Spin-3/2 Ising model on the stacked triangular lattice, with J₁, J₂ and D

The infinite stacked triangular lattice consists of the integer points (x, y, z), with metric R² = x² + xy + y² + 2z². Each site has a doubled spin S = ±1 or ±3, and H = Σ J SᵢSⱼ + Σ D Sᵢ², counting each pair once, with couplings labelled by symmetry class.

class | R² | example | pairs per site
1 | 1 | (0,0,0) to (1,0,0) | 3
2 | 2 | (0,0,0) to (0,0,1) | 1

Bound the ground-state energy per site, E₀, for (J₁, J₂, D) = (3, 1, 2), (3, −1, 4), (3, 3, 1) and (4, −2, −1).

With spatial averages Q = ⟨S²⟩ and C = ⟨SᵢSⱼ⟩, the energy per site is E = 3J₁C₁ + J₂C₂ + DQ. An inequality that holds in every state of a small cluster can be averaged over all the cluster's symmetry images. That makes it a linear constraint on these moments in any configuration, periodic or not. Below, a, b, c, … are the values on a cluster's sites, in order, and brackets give the classes of their pairs. Each step adds a constraint that the last optimum violates, and minimizes E again. The steps were picked from a wider search, with the final certificate known.

For (3, 1, 2), E = 2Q + 9C₁ + C₂. Term by term, E ≥ −88 at the moments (Q, C₁, C₂) = (1, −9, −9).
On the pair a (0,0,0), b (1,0,0) [in class 1], ⟨(a+b)²⟩ = 2Q + 2C₁, so L₁ = Q + C₁ ≥ 0. It was −8 at the last optimum; now linear programming gives E ≥ −72 at (9, −9, −9).
On the equilateral triangle a (0,0,0), b (1,0,0), c (0,1,0) [all pairs in class 1], ⟨(a+b+c)²⟩ = 3Q + 6C₁ ≥ 1, as the sum is odd, so L₂ = −1 + 3Q + 6C₁ ≥ 0. It was −28; now E ≥ −30 at (9, −13/3, −9).
On the sites of L₂, ab + ac + bc ≥ −9 in all 4³ states, so L₃ = 3 + C₁ ≥ 0. It was −4/3; now E ≥ −70/3 at (19/3, −3, −9).
On (0,0,0), (0,0,1) [in class 2], ⟨(a+b)²⟩ = 2Q + 2C₂, so L₄ = Q + C₂ ≥ 0. It was −8/3; now E ≥ −62/3 at (19/3, −3, −19/3).
The certificate is E + 62/3 = (1/3)L₂ + 7L₃ + L₄, in which no term is negative. From above, a search of periodic cells suggests S = −1 where 2x − 2y + 3z ≡ 0 mod 6; S = +1 for 3; S = −3 for 1, 2; otherwise S = +3 (6-site cell). Per cell SᵢSⱼ sums to −54 over 18 and −38 over 6 pairs, which matches the optimum, so E₀ = −62/3.
Relative to the ordering energy (a uniformly random configuration’s energy minus this one’s), 10 + 62/3 = 92/3, the gap went 220%, 167%, 30%, 8.7%, 0, and dropping one constraint reopens it to 11% (L₂), 30% (L₃) or 8.7% (L₄). For general couplings the multipliers are (D − J₂)/3 on L₂, 3J₁ + 2J₂ − 2D on L₃ and J₂ on L₄. Varying J₂ alone, the proof holds for 0 ≤ J₂ ≤ 2. Below 0 the structure is beaten by S = −3 where x − y ≡ 0 mod 3; S = +3 for 2; otherwise S = −1 (3-site cell), with moments (19/3, −3, 19/3). Above 2 it is beaten by S = −3 where y + z ≡ 0 mod 2; otherwise S = +3 (2-site cell), with moments (9, −3, −9).

For (3, −1, 4), E = 4Q + 9C₁ − C₂. With L₁ to L₄, E ≥ −32/3 at (19/3, −3, 9).
On the sites of L₄, ⟨(a−b)²⟩ = 2Q − 2C₂, so L₅ = Q − C₂ ≥ 0. It was −8/3; now E ≥ −8 at (19/3, −3, 19/3).
The certificate is E + 8 = L₂ + 3L₃ + L₅. Take S = −3 where x − y ≡ 0 mod 3; S = +3 for 2; otherwise S = −1 (3-site cell). Per cell SᵢSⱼ sums to −27 over 9 and 19 over 3 pairs, which matches the optimum, so E₀ = −8.
Relative to the ordering energy, 20 + 8 = 28, the gap went 9.5%, 0, and dropping one constraint reopens it to 36% (L₂), 14% (L₃) or 9.5% (L₅). The simpler choice of S = −3 where y ≡ 0 mod 2; otherwise S = +3 (2-site cell) has moments (9, −3, 9), so the certificate's nonzero term is L₂ = 8, and it lies 8 above the lower bound.

For (3, 3, 1), E = Q + 9C₁ + 3C₂. With L₁ to L₅, E ≥ −45 at (9, −3, −9).
The certificate is E + 45 = 9L₃ + L₄ + 2(9 + C₂). Take S = −3 where y + z ≡ 0 mod 2; otherwise S = +3 (2-site cell). Per cell SᵢSⱼ sums to −18 over 6 and −18 over 2 pairs, which matches the optimum, so E₀ = −45.
Relative to the ordering energy, 5 + 45 = 50, dropping one constraint reopens the gap to 24% (L₃) or 5.3% (L₄). As Q = 9 + L₄ − (9 + C₂), and Q ≤ 9 always, any configuration within ε of E₀ has 9 − (1/2)ε ≤ Q ≤ 9.

For (4, −2, −1), E = −Q + 12C₁ − 2C₂. With L₁ to L₅, E ≥ −63 at (9, −3, 9).
The certificate is E + 63 = 12L₃ + (9 − Q) + 2(9 − C₂). Take S = −3 where y ≡ 0 mod 2; otherwise S = +3 (2-site cell). Per cell SᵢSⱼ sums to −18 over 6 and 18 over 2 pairs, which matches the optimum, so E₀ = −63.
Relative to the ordering energy, −5 + 63 = 58, dropping one constraint reopens the gap to 28% (L₃). For general couplings the multipliers are 3J₁ on L₃, −D on (9 − Q) and −J₂ on (9 − C₂). Varying J₂ alone, the proof holds for J₂ ≤ 0. Above 0 the structure is beaten by S = −3 where y + z ≡ 0 mod 2; otherwise S = +3 (2-site cell), with moments (9, −3, −9).

The searches whose results were kept took 0.2 s.